Diffusion coefficient of crowding-limited Kawasaki dynamics of a lattice gas with nearest-neighbour attraction

Each site of an infinite chain is empty (0) or holds a particle (1). Strings of adjacent sites change at these rates:
0100 ⇌ 0010: 1 both ways
0101 ⇌ 0011: 1/2 forward, 1/5 back
1100 ⇌ 1010: 1/5 forward, 1/2 back
1101 ⇌ 1011: 1/10 both ways
The equilibrium is a Markov chain along the line, in which 1 follows 0 with probability 1/6 and 0 follows 1 with probability 2/3. Particles are conserved, so there is no gap: if nothing else is conserved, hydrodynamics predicts that a wave of small wave number k relaxes at the rate Dk². Bound the Green–Kubo coefficient D.

Bounds are rounded outwards (lower ones down, upper ones up). Percentages come from the printed bounds, and the one after “at least” is rounded down.

The density is 1/5, and the particle number's variance per site is χ = (4/25)(7/6)/(5/6) = 28/125. By the Varadhan–Spohn formula, Dχ is the infimum of ΣPc(d + δG)². The sum is over the forward moves, of probability P, rate c and particle displacement d, and δG is the change in any weighted count G of local patterns. G = 0 gives Dχ ≤ (2/27) + (2/135)(1/2) + (1/27)(1/5) + (1/135)(1/10) = 121/1350, so D ≤ 605/1512.

Upper bounds. Let N count a pattern, with * for any site. Scaling one count optimally removes b²/A, where b = ΣPc·d·δG and A = ΣPc·δG². For G = N(1*11) − N(11*1), the flux Pc, in units of 1/109350, splits by (d, δG) as (1, −1): 680, (1, 0): 8131, (1, 1): 940, (1, 2): 50. The distinct gains from a pattern of up to 4 sites that contains no 0, alone or less its mirror image:
G | b | A | D ≤
N(1*11) | 2/1215 | 148/18225 | 0.3987
N(1*11) − N(11*1) | 4/1215 | 182/10935 | 0.3973

Lower bounds. Take other reversible rates a, of either sign, on the same moves, such that forward minus backward rates in a window equal h(window less its last site) − h(window less its first). Then ΣPa·δG = 0 for every G, and Cauchy–Schwarz gives Dχ ≥ (ΣPad)²/Σ(Pa²/c).
With each rule padded to 4 sites, take a = 7 for 0100→0010, 5 for 0101→0011, 2 for 1100→1010, and otherwise 0. Then h = 7[*1*] − 5[*11] + 2[1*1] − 5[11*] + 3[111], where brackets test a pattern. So Dχ ≥ (2/3)²/(46/9), and D ≥ 125/322.
With each rule padded to 6 sites, take a = 34 for 001000→000100, 32 for 001001→000101, 32 for 101000→100100, 30 for 101001→100101, 20 for 001010→000110, 25 for 001011→000111, 15 for 101010→100110, 20 for 101011→100111, 8 for 011000→010100, 6 for 011001→010101, 10 for 111000→110100, 8 for 111001→110101, 1 for 011010→010110, 3 for 011011→010111, 3 for 111010→110110, 5 for 111011→110111. Then h = 34[**1**] − 2[**1*1] − 26[**11*] + 4[**111] + 2[*1**1] + 12[*1*1*] − 7[*1*11] − 26[*11**] + 16[*111*] + 3[*1111] + 2[1**1*] − 2[1*1**] − 3[1*1*1] + 3[1*111] − 7[11*1*] + 3[11*11] + 4[111**] + 3[111*1] + 3[1111*] − 6[11111]. So Dχ ≥ (419/135)²/(26530/243), and D ≥ 0.3938.

Optimizing over all patterns, or all such rates, within a window:
sites | independent choices of a | D ≥ | D ≤ | seconds
2 | – | – | 0.4002 | 0.01
3 | – | – | 0.4002 | <0.01
4 | 2 | 0.3882 | 0.3973 | <0.01
5 | – | – | 0.39659 | 0.01
6 | 4 | 0.3940 | 0.39642 | 0.05
7 | – | – | 0.39636 | 0.2
8 | 10 | 0.39574 | 0.39634 | 0.9
10 | 32 | 0.39612 | – | 2

So 0.39612 ≤ D ≤ 0.39634, a width of 0.056% of the upper bound. The uncorrelated estimate G = 0 is too high by at least 0.95%.